Contact forces on a line: energy bounds for AAAABBB with masses 4 : 1

Particles on a continuous line, at zero total momentum, have H = Σpᵢ²/2mᵢ − Σgᵢⱼ δ(xᵢ − xⱼ), with ħ = 1, masses m_A = 4 and m_B = 1, and couplings g_AA = 1, g_AB = 4 and g_BB = 2. Like particles are bosons. Bound the bottom E of the spectrum of AAAABBB, and test its stability.

Bounds given as decimals are rounded outwards (lower ones down, upper ones up), and decimal values of ε down. Percentages come from the printed numbers.

Pairs. If the kinetic energy is shared out as Σaᵢⱼpᵢⱼ², with pᵢⱼ conjugate to xᵢ − xⱼ, each attractive pair contributes at least −g²/4a. With μ the reduced mass, the naive a = 1/(12μ) drops the pairs' overall motion, and Hall and Post's a = (mᵢ + mⱼ)/(2μΣm) does not. Their optimized version also mixes spectators' momenta into each pᵢⱼ (particles are numbered alphabetically). Percentages are gaps to the best upper bound, relative to its size.
The attractive pairs AA, AB and BB get a = (1/24, 5/48, 1/6) and E ≥ 6 × (−6) + 12 × (−192/5) + 3 × (−6) = −2574/5 (138%), or a = (2/19, 25/152, 2/19) and E ≥ 6 × (−19/8) + 12 × (−608/25) + 3 × (−19/2) ≥ −334.6 (55%). With p₁₂ = (p₁ − p₂)/2, p₁₅ = (p₁ − p₅)/2 + (11/74)(p₂ + p₃ + p₄) + (7/37)(p₆ + p₇) and p₅₆ = (p₅ − p₆)/2, the shares can be a = (0.04540, 0.2149, 0.1222), rounded down, and E ≥ −281.0 (30%).

Orderings. Cut space into the orderings of the particles, and split each contact's g into shares y and y′ for the two orderings that meet there. In one ordering, give the particles numbers u that step up by y from left to right. Completing the squares |∂ᵢΨ + 2mᵢuᵢΨ|², with Σmu shifted to 0, absorbs those shares and leaves the energy ε = −2[Σmu² − (Σmu)²/Σm], so E ≥ min ε. One choice is y = g/2. Another is Barta's, 2mᵢuᵢ = −∂ᵢ ln ψ for ψ = exp(−Σκᵢⱼ|xᵢ − xⱼ|) with κ = μg, and then ε is ψ's local energy. Mirror images are counted together.
Here κ = 2 (AA), 16/5 (AB) and 1 (BB).
ordering | ε for y = g/2 | 2mu from ψ | its ε
AAAABBB | −1616/19 | −78/5, −58/5, −38/5, −18/5, 54/5, 64/5, 74/5 | −7646/25
AAABABB | −4754/19 | −78/5, −58/5, −38/5, 22/5, 14/5, 64/5, 74/5 | −6414/25
AAABBAB | −4994/19 | −78/5, −58/5, −38/5, 22/5, 32/5, 46/5, 74/5 | −5118/25
AAABBBA | −5306/19 | −78/5, −58/5, −38/5, 22/5, 32/5, 42/5, 78/5 | −3758/25
AABAABB | −4835/19 | −78/5, −58/5, −2, −6/5, 14/5, 64/5, 74/5 | −6046/25
AABABAB | −9326/19 | −78/5, −58/5, −2, −6/5, 32/5, 46/5, 74/5 | −190
AABABBA | −9714/19 | −78/5, −58/5, −2, −6/5, 32/5, 42/5, 78/5 | −678/5
AABBAAB | −5555/19 | −78/5, −58/5, −2, 0, 26/5, 46/5, 74/5 | −4318/25
AABBABA | −9794/19 | −78/5, −58/5, −2, 0, 26/5, 42/5, 78/5 | −2958/25
AABBBAA | −344 | −78/5, −58/5, −2, 0, 2, 58/5, 78/5 | −2462/25
ABAAABB | −3674/19 | −78/5, −42/5, −26/5, −6/5, 14/5, 64/5, 74/5 | −6542/25
ABAABAB | −7301/19 | −78/5, −42/5, −26/5, −6/5, 32/5, 46/5, 74/5 | −5246/25
ABAABBA | −7635/19 | −78/5, −42/5, −26/5, −6/5, 32/5, 42/5, 78/5 | −3886/25
ABABAAB | −8651/19 | −78/5, −42/5, −26/5, 0, 26/5, 46/5, 74/5 | −4814/25
ABABABA | −704 | −78/5, −42/5, −26/5, 0, 26/5, 42/5, 78/5 | −3454/25
ABBAAAB | −4314/19 | −78/5, −42/5, −32/5, 6/5, 26/5, 46/5, 74/5 | −5246/25
BAAAABB | −1271/19 | −74/5, −46/5, −26/5, −6/5, 14/5, 64/5, 74/5 | −7902/25
BAAABAB | −4034/19 | −74/5, −46/5, −26/5, −6/5, 32/5, 46/5, 74/5 | −6606/25
BAABAAB | −245 | −74/5, −46/5, −26/5, 0, 26/5, 46/5, 74/5 | −6174/25
Halving is limited by ABABABA, where u = (0, 2, 4, 6, 8, 10, 12) and E ≥ −2[1036 − 114²/19] = −704 (226%). Barta's choice is limited by BAAAABB, and gives E ≥ −7902/25 (46%).

Best shares. Maximizing min ε, with y + y′ ≥ g at each contact, is a convex problem, whose solution is rounded here. The last column compares its multipliers with the orderings' probabilities in the best one-term trial state, each rounded so that they add up to 1.
ordering | y | ε | probability
AAAABBB | 0.5, 0.5, 0.5, 4.64, 1, 1 | −220.4 | 0.061 / 0.049
AAABABB | 0.5, 0.5, 2.7, −0.64, 4.48, 1 | −219.7 | 0.061 / 0.052
AAABBAB | 0.5, 0.5, 2.89, 1, −0.48, 4.42 | −220.5 | 0.047 / 0.048
AAABBBA | 0.5, 0.5, 3.05, 1, 1, −0.42 | −219.9 | 0.023 / 0.031
AABAABB | 0.5, 0.83, 1.3, 0.5, 4.64, 1 | −220.1 | 0.064 / 0.058
AABABAB | 0.5, 0.96, 1.11, 2.64, −0.64, 4.53 | −220.2 | 0.051 / 0.053
AABABBA | 0.5, 1.09, 0.95, 2.85, 1, −0.53 | −220.8 | 0.026 / 0.035
AABBAAB | 0.5, 1.11, 1, 1.36, 0.5, 4.68 | −220.2 | 0.047 / 0.053
AABBABA | 0.5, 1.24, 1, 1.15, 2.66, −0.68 | −220.2 | 0.024 / 0.035
AABBBAA | 0.5, 1.34, 1, 1, 1.34, 0.5 | −220.7 | 0.010 / 0.015
ABAAABB | −0.97, 3.17, 0.5, 0.5, 4.72, 1 | −220.2 | 0.076 / 0.068
ABAABAB | −0.9, 3.04, 0.5, 2.78, −0.72, 4.58 | −220.2 | 0.062 / 0.063
ABAABBA | −0.81, 2.91, 0.5, 2.99, 1, −0.58 | −219.7 | 0.032 / 0.041
ABABAAB | −0.83, 2.89, 0.84, 1.22, 0.5, 4.74 | −219.8 | 0.057 / 0.063
ABABABA | −0.74, 2.76, 1.01, 1.01, 2.76, −0.74 | −220.1 | 0.015 / 0.021
ABBAAAB | −0.66, 1, 3.16, 0.5, 0.5, 4.81 | −220.6 | 0.058 / 0.063
BAAAABB | 4.97, 0.5, 0.5, 0.5, 4.83, 1 | −220.0 | 0.127 / 0.105
BAAABAB | 4.9, 0.5, 0.5, 2.94, −0.83, 4.66 | −220.1 | 0.107 / 0.098
BAABAAB | 4.83, 0.5, 1.06, 1.06, 0.5, 4.83 | −220.3 | 0.052 / 0.049
So E ≥ −220.8, and with six decimals in y, E ≥ −220.2 (1.9%, 0.2 s).

Upper bounds. The state exp(−Σ c × gap between neighbours) is continuous if each rate c depends only on the two groups that the gap separates, and an ordering then has weight Π1/c, as does its mirror image.
Barta's ψ has c = 78/5 (A|AAABBB), 74/5 (B|AAAABB), 136/5 (AA|AABBB), 24 (AB|AAABB), 138/5 (BB|AAAAB), 174/5 (AAA|ABBB), 146/5 (AAB|AABB), 152/5 (ABB|AAAB) and 192/5 (BBB|AAAA), and the weighted mean of its ε gives E ≤ −205.6. Rates (20, 13, 32, 27, 25, 37, 33, 33, 35) give −214.9, and a sum of six such terms gives −216.1 (9.9 s).

Result. The same method bounds the fragments, whose energies are the break-up thresholds. For the whole cluster, −220.2 ≤ E ≤ −216.1. The thresholds obey E(AAABBB) ≥ −141.0, E(AAAABB) ≥ −133.8, E(AAABB) + E(AB) ≥ −89.6 and E(AABBB) + E(AA) ≥ −79.5, and the rest are no lower than the last, so AAAABBB is stable by at least 75.